Pairing of 43 active spin-½ atoms in shells of a 2:1 prolate trap: quasi-spin bounds

Above three frozen levels, the model keeps four levels at ε = 0, 1, 2, 3 (in model units), with room for 3, 6, 6, 10 time-reversed pairs. Of the 43 spin-½ atoms, one in level 3 stays unpaired (seniority 1), and its fixed energy 2 is left out. With p_j pairs in level j, and S₊ = Σ S_j₊ creating a pair in any state,
H = 2 p₂ + 4 p₃ + 6 p₄ − G S₊S₋, G = 0.6.
Bound the lowest energy E in this sector.

Bounds are rounded outwards (lower ones down, upper ones up), and the terms that go into them to the safe side. Gaps come from the printed numbers, unless stated otherwise.

Blocking leaves Ω = 3, 6, 5, 10 places for 21 pairs. The levels are quasi-spins 3/2, 3, 5/2, 5, with S_j₊S_j₋ = p_j(Ω_j − p_j + 1). The Fermi sea p = (3, 6, 5, 7) gives E ≤ 74 − 0.6·(3·1 + 6·1 + 5·1 + 7·4) = 48.8. The total quasi-spin is ≤ 12, so its Casimir gives S₊S₋ ≤ 21·4 = 84 and E ≥ 74 − 0.6·84 = 23.6. The state φ that attains 84 fills each level to 7/8, and has energy (7/8)·92 − 50.4 ≤ 30.10.

Hole pairs as bosons. The full levels have Σ 2ε_jΩ_j = 92, and S₊S₋ = S₋S₊ + 18. Since Ω_j − p_j ≥ S_j₋S_j₊/Ω_j, Cauchy–Schwarz shows that each of the 3 missing pairs takes away at most z, for any z > 6 with G Σ Ω_j/(z − 2ε_j) ≤ 1. At z = 18.534 that sum is 0.6·(3/18.534 + 6/16.534 + 5/14.534 + 10/12.534) < 1, so E ≥ 92 − 10.8 − 3·18.534 ≥ 25.59.

Cauchy–Schwarz. Here the hole ordering S₊S₋ = S₋S₊ + 18 does better. With weights w = 0.105, 0.237, 0.228, 0.43 of sum 1, S₋S₊ ≤ Σ S_j₋S_j₊/w_j, so H ≥ Σ f_j(p_j) − 10.8 with convex f_j:
f₁ = −(0.6/0.105)(p + 1)(3 − p), increments −5.71, 5.71, 17.14
f₂ = 2 p − (0.6/0.237)(p + 1)(6 − p), increments −8.13, −3.06, 2.00, 7.06, 12.13, 17.19
f₃ = 4 p − (0.6/0.228)(p + 1)(5 − p), increments −3.89, 1.37, 6.63, 11.89, 17.16
f₄ = 6 p − (0.6/0.43)(p + 1)(10 − p), increments −5.16, −2.37, 0.42, 3.21, …, 19.95
The 21 smallest increments end at 17.16 (next: 17.16) and give p = (3, 5, 5, 8), so E ≥ 0 − 5.19 + 20 + 22.883 − 10.8 ≥ 26.89.

Two-level pieces. Write H as a sum of three pieces, each with one step of the spectrum and a share of G, so that E is at least the sum of their minima. With q pairs above level k, a piece is tridiagonal in q, for two quasi-spins that Perron–Frobenius makes maximal.
k | piece | quasi-spins | q | lowest ≥
1 | 2 q − 0.114 S₊S₋ | 3/2, 21/2 | 18 to 21 | 26.881
2 | 2 q − 0.228 S₊S₋ | 9/2, 15/2 | 12 to 15 | 6.669
3 | 2 q − 0.258 S₊S₋ | 7, 5 | 7 to 10 | −4.614
Piece 1 has diagonal (27.45, 31.046, 35.098, 39.606) and off-diagonal −0.114·(√171, √160, √63). Shifted by −26.881, its pivots are 0.569, 0.259, 0.199, 8.6 > 0.
Piece 2 has diagonal (11.004, 13.46, 16.828, 21.108) and off-diagonal −0.228·(√351, √448, √315). Shifted by −6.669, its pivots are 4.34, 2.58, 1.14, 0.063 > 0.
Piece 3 has diagonal (3.164, 3.1, 4.068, 6.068) and off-diagonal −0.258·(√336, √468, √360). Shifted by 4.614, its pivots are 7.78, 4.84, 2.24, 0.0017 > 0.
Summing all three, E ≥ 28.936.

Barta. No off-diagonal element of H is positive, so E is at least the least local energy Hψ/ψ of any ψ > 0. With the amplitude Π x_j^p_j on each placement of the 21 pairs, Hψ/ψ = Σ 2ε_j p_j − G[21 + (Σ p_j/x_j)(Σ (Ω_j − p_j) x_j)]. For x = 1, 0.8921, 0.7842, 0.6763, the five lowest of the 20 fillings p and the highest are
(3, 6, 5, 7): 74 − 0.6·(21 + 26.4521·2.0289) ≥ 29.198
(3, 6, 2, 10): 80 − 0.6·(21 + 27.0625·2.3526) ≥ 29.199
(3, 3, 5, 10): 86 − 0.6·(21 + 27.5252·2.6763) ≥ 29.200
(0, 6, 5, 10): 92 − 0.6·(21 + 27.888·3) ≥ 29.201
(2, 4, 5, 10): 88 − 0.6·(21 + 27.6461·2.7842) ≥ 29.216
(1, 6, 5, 9): 86 − 0.6·(21 + 27.4094·2.6763) ≥ 29.386
So E ≥ 29.198.

The projected BCS state (S₁₊ + 0.89 S₂₊ + 0.78 S₃₊ + 0.67 S₄₊)²¹|blocked⟩/21! has a squared norm of about 0.0687, the t²¹ coefficient of (1 + t)³ (1 + 0.7921 t)⁶ (1 + 0.6084 t)⁵ (1 + 0.4489 t)¹⁰. It has ⟨p⟩ ≈ 2.77, 5.43, 4.39, 8.40 and, from unrounded values, Σ 2ε_j⟨p_j⟩ ≤ 78.86399 and ⟨S₊S₋⟩ ≥ 82.65984, so E ≤ 78.86399 − 0.6·82.65984 ≤ 29.2681. Barta's least and greatest local energies Hψ/ψ for a converged ψ > 0 (20 components, 10 ms) give 29.2677 ≤ E ≤ 29.2678, with ⟨p⟩ ≈ 2.77, 5.43, 4.39, 8.41. That upper bound is a gain of 19.5322 on the sea, of which this projected state misses 0.0015%.

The column G = 0.6 gives the gap from each lower bound above to 29.2678, as a share of that gain. The other two use their own gains, and retuned, unrounded bounds.
method | G = 0.15 | G = 0.6 | G = 2.4 | time
Casimir | 153% | 29% | 6.6% | <1 ms
bosons | 41% | 19% | 7.3% | 80 ms
Cauchy–Schwarz | 9.3% | 12% | 13% | 0.1 s
two-level pieces | 18% | 1.7% | 0.11% | 30 ms
Barta | 4.8% | 0.36% | 0.021% | 20 ms